Blume–Capel model on the body-centred tetragonal lattice, with J₁, J₂, J₄, h and D

The infinite body-centred tetragonal lattice consists of the integer points (x, y, z) with all three coordinates even or all odd, with metric R² = x² + y² + 3z². Each site has a spin S = 0 or ±1, and H = Σ J SᵢSⱼ + Σ D Sᵢ² − Σ h Sᵢ, counting each pair once, with couplings labelled by symmetry class.

class | R² | example | pairs per site
1 | 4 | (0,0,0) to (2,0,0) | 2
2 | 5 | (0,0,0) to (1,1,1) | 4
4 | 12 | (0,0,0) to (0,0,2) | 1

Bound the ground-state energy per site, E₀, for (J₁, J₂, J₄, h, D) = (4, 1, 1, 13, 6), (5, 4, 1, 35, −1), (4, 3, −1, 34, 2) and (6, 6, 6, 79, 17).

With spatial averages M = ⟨S⟩, Q = ⟨S²⟩ and C = ⟨SᵢSⱼ⟩, the energy per site is E = 2J₁C₁ + 4J₂C₂ + J₄C₄ − hM + DQ. An inequality that holds in every state of a small cluster can be averaged over all the cluster's symmetry images. That makes it a linear constraint on these moments in any configuration, periodic or not. Below, a, b, c, … are the values on a cluster's sites, in order, and brackets give the classes of their pairs. Each step adds a constraint that the last optimum violates, and minimizes E again. The steps were picked from a wider search, with the final certificate known.

For (4, 1, 1, 13, 6), E = −13M + 6Q + 8C₁ + 4C₂ + C₄. Term by term, E ≥ −26 at the moments (M, Q, C₁, C₂, C₄) = (1, 0, −1, −1, −1).
On the site a (0,0,0), the integer N = a has ⟨N⟩ = M and ⟨N²⟩ = Q, so N(N−1) ≥ 0 gives L₁ = −M + Q ≥ 0. It was −1 at the last optimum; now linear programming gives E ≥ −20 at (1, 1, −1, −1, −1).
On (0,0,0), (2,0,0) [in class 1], (a+b)(a+b−1) ≥ 0 gives L₂ = −M + Q + C₁ ≥ 0. It was −1; now E ≥ −12 at (1, 1, 0, −1, −1).
On (0,0,0), (1,1,1) [in class 2], (a+b)(a+b−1) ≥ 0 gives L₃ = −M + Q + C₂ ≥ 0. It was −1; now E ≥ −8 at (1, 1, 0, 0, −1).
On (0,0,0), (0,0,2) [in class 4], (a+b)(a+b−1) ≥ 0 gives L₄ = −M + Q + C₄ ≥ 0. It was −1; now E ≥ −7 at (1, 1, 0, 0, 0).
On the sites of L₂, −a − b + ab ≥ −1 in all 3² states, so L₅ = 1 − 2M + C₁ ≥ 0. It was −1, but (0, 1, −1, −1, −1) still reaches −7.
On the tetrahedron a (0,0,0), b (2,0,0), c (1,−1,1), d (1,1,1) [ab, cd in class 1; ac, ad, bc, bd in 2], N = a+b+c+d has ⟨N⟩ = 4M and ⟨N²⟩ = 4Q + 4C₁ + 8C₂, so N(N−1) ≥ 0 gives L₆ = −M + Q + C₁ + 2C₂ ≥ 0. It was −2; now E ≥ −7/2 at (1/2, 1/2, 0, 0, 0).
On the sites of L₆, N = a+b+c+d has ⟨N⟩ = 4M and ⟨N²⟩ = 4Q + 4C₁ + 8C₂, so (N−1)(N−2) ≥ 0 gives L₇ = 1 − 6M + 2Q + 2C₁ + 4C₂ ≥ 0. It was −1; now E ≥ −13/4 at (1/4, 3/4, −1/2, 0, −1/2).
The certificate is E + 13/4 = 3L₂ + L₄ + 3L₅ + (3/2)L₆ + (1/4)L₇, in which no term is negative. From above, a search of periodic cells suggests S = −1 where x + y + z ≡ 0 mod 4; S = 0 for 3; otherwise S = +1 (4-site cell). Per cell SᵢSⱼ sums to −4 over 8, 0 over 16 and −2 over 4 pairs, which matches the optimum, so E₀ = −13/4.
Relative to the ordering energy (a uniformly random configuration’s energy minus this one’s), 4 + 13/4 = 29/4, the gap went 314%, 231%, 121%, 66%, 52%, 52%, 3.4%, 0, and dropping one constraint reopens it to 38% (L₂), 6.9% (L₄), 10% (L₅), 10% (L₆) or 3.4% (L₇). For general couplings the multipliers are D − 2J₂ − J₄ on L₂, J₄ on L₄, 2J₁ + J₄ − D on L₅, (4J₁ + 4J₂ + 2J₄ − h − D)/2 on L₆ and (h + D − 4J₁ − 2J₄)/4 on L₇. Varying h alone, the proof holds for 12 ≤ h ≤ 16. Below 12 the structure is beaten by S = −1 where x + y + z ≡ 0, 1 mod 4; otherwise S = +1 (4-site cell), with moments (0, 1, −1, 0, −1). Above 16 it is beaten by S = +1 where x + y + z ≡ 0, 1 mod 4; otherwise S = 0 (4-site cell), with moments (1/2, 1/2, 0, 1/4, 0).

For (5, 4, 1, 35, −1), E = −35M − Q + 10C₁ + 16C₂ + C₄. With L₁ to L₇, E ≥ −22 at (1, 1, 1, 1/4, 0).
On the sites of L₃, (a+b−1)(a+b−2) ≥ 0 gives L₈ = 1 − 3M + Q + C₂ ≥ 0. It was −3/4; now E ≥ −101/5 at (7/10, 1, 2/5, 1/10, −3/10).
On the sites of L₃, −a − b + ab ≥ −1 in all 3² states, so L₉ = 1 − 2M + C₂ ≥ 0. It was −3/10; now E ≥ −19 at (1/2, 1, 0, 0, −1/2).
On the sites of L₄, −a − b + ab ≥ −1 in all 3² states, so L₁₀ = 1 − 2M + C₄ ≥ 0. It was −1/2; now E ≥ −37/2 at (1/2, 1, 0, 0, 0).
The certificate is E + 37/2 = (11/3)L₅ + (19/6)L₇ + (10/3)L₉ + L₁₀ + (22/3)(1 − Q). Take S = −1 where x + y + z ≡ 0 mod 4; otherwise S = +1 (4-site cell). Per cell SᵢSⱼ sums to 0 over 8, 0 over 16 and 0 over 4 pairs, which matches the optimum, so E₀ = −37/2.
Relative to the ordering energy, −2/3 + 37/2 = 107/6, the gap went 20%, 9.5%, 2.8%, 0, and dropping one constraint reopens it to 15% (L₅), 11% (L₇), 5.6% (L₉) or 2.8% (L₁₀). As C₂ = −(2/3)L₅ + (1/3)L₇ − (1/3)L₉ + (2/3)(1 − Q), any configuration within ε of E₀ has −(2/11)ε ≤ C₂ ≤ (2/19)ε.

For (4, 3, −1, 34, 2), E = −34M + 2Q + 8C₁ + 12C₂ − C₄. With L₁ to L₁₀, E ≥ −16 at (5/8, 5/8, 1/4, 1/4, 1).
The certificate is E + 16 = 6L₅ + L₇ + 8L₉ + (1 − C₄). Take S = −1 at (0,0,0); otherwise S = +1, with periods (2,2,0), (2,−2,0), (0,0,2) (4-site cell). Per cell SᵢSⱼ sums to 0 over 8, 0 over 16 and 4 over 4 pairs, and the moments are (1/2, 1, 0, 0, 1), so E₀ = −16.
Relative to the ordering energy, 4/3 + 16 = 52/3, dropping one constraint reopens the gap to 29% (L₅), 5.8% (L₇) or 14% (L₉). The simpler choice of S = +1 where x − y ≡ 0 mod 4; otherwise S = 0 (2-site cell) has moments (1/2, 1/2, 0, 1/4, 1/2), so the certificate's nonzero terms are L₉ = 1/4 and 1 − C₄ = 1/2, and it lies 8·(1/4) + 1/2 = 5/2 above the lower bound.

For (6, 6, 6, 79, 17), E = −79M + 17Q + 12C₁ + 24C₂ + 6C₄. With L₁ to L₁₀, E ≥ −113/4 at (5/8, 5/8, 1/4, 1/4, 1/4).
On the sites of L₆, N = a+b+c+d has ⟨N⟩ = 4M and ⟨N²⟩ = 4Q + 4C₁ + 8C₂, so (N−2)(N−3) ≥ 0 gives L₁₁ = 3 − 10M + 2Q + 2C₁ + 4C₂ ≥ 0. It was −1/2; now E ≥ −51/2 at (3/4, 3/4, 1/2, 1/2, 1/2).
The certificate is E + 51/2 = 6L₁ + L₅ + 2L₉ + 6L₁₀ + (11/2)L₁₁. Take S = 0 where x + y + z ≡ 0 mod 4; otherwise S = +1 (4-site cell). Per cell SᵢSⱼ sums to 4 over 8, 8 over 16 and 2 over 4 pairs, which matches the optimum, so E₀ = −51/2.
Relative to the ordering energy, 34/3 + 51/2 = 221/6, the gap went 7.5%, 0, and dropping one constraint reopens it to 2.7% (L₁), 1.4% (L₅), 8.1% (L₁₀) or 7.5% (L₁₁). Dropping just L₉ costs nothing. For general couplings the multipliers are (h + D − 4J₁ − 8J₂ − 2J₄)/2 on L₁, (h − 8J₂ − 2J₄ − D)/2 on L₅, h − 4J₁ − 4J₂ − 2J₄ − D on L₉, J₄ on L₁₀ and (4J₁ + 8J₂ + 2J₄ − h + D)/4 on L₁₁. Varying h alone, the proof holds for 77 ≤ h ≤ 101. Below 77 the structure is beaten by S = +1 where x + y + z ≡ 0, 1 mod 4; otherwise S = 0 (4-site cell), with moments (1/2, 1/2, 0, 1/4, 0). Above 101 it is beaten by S = +1 everywhere, with moments (1, 1, 1, 1, 1).

The searches whose results were kept took 0.5 s.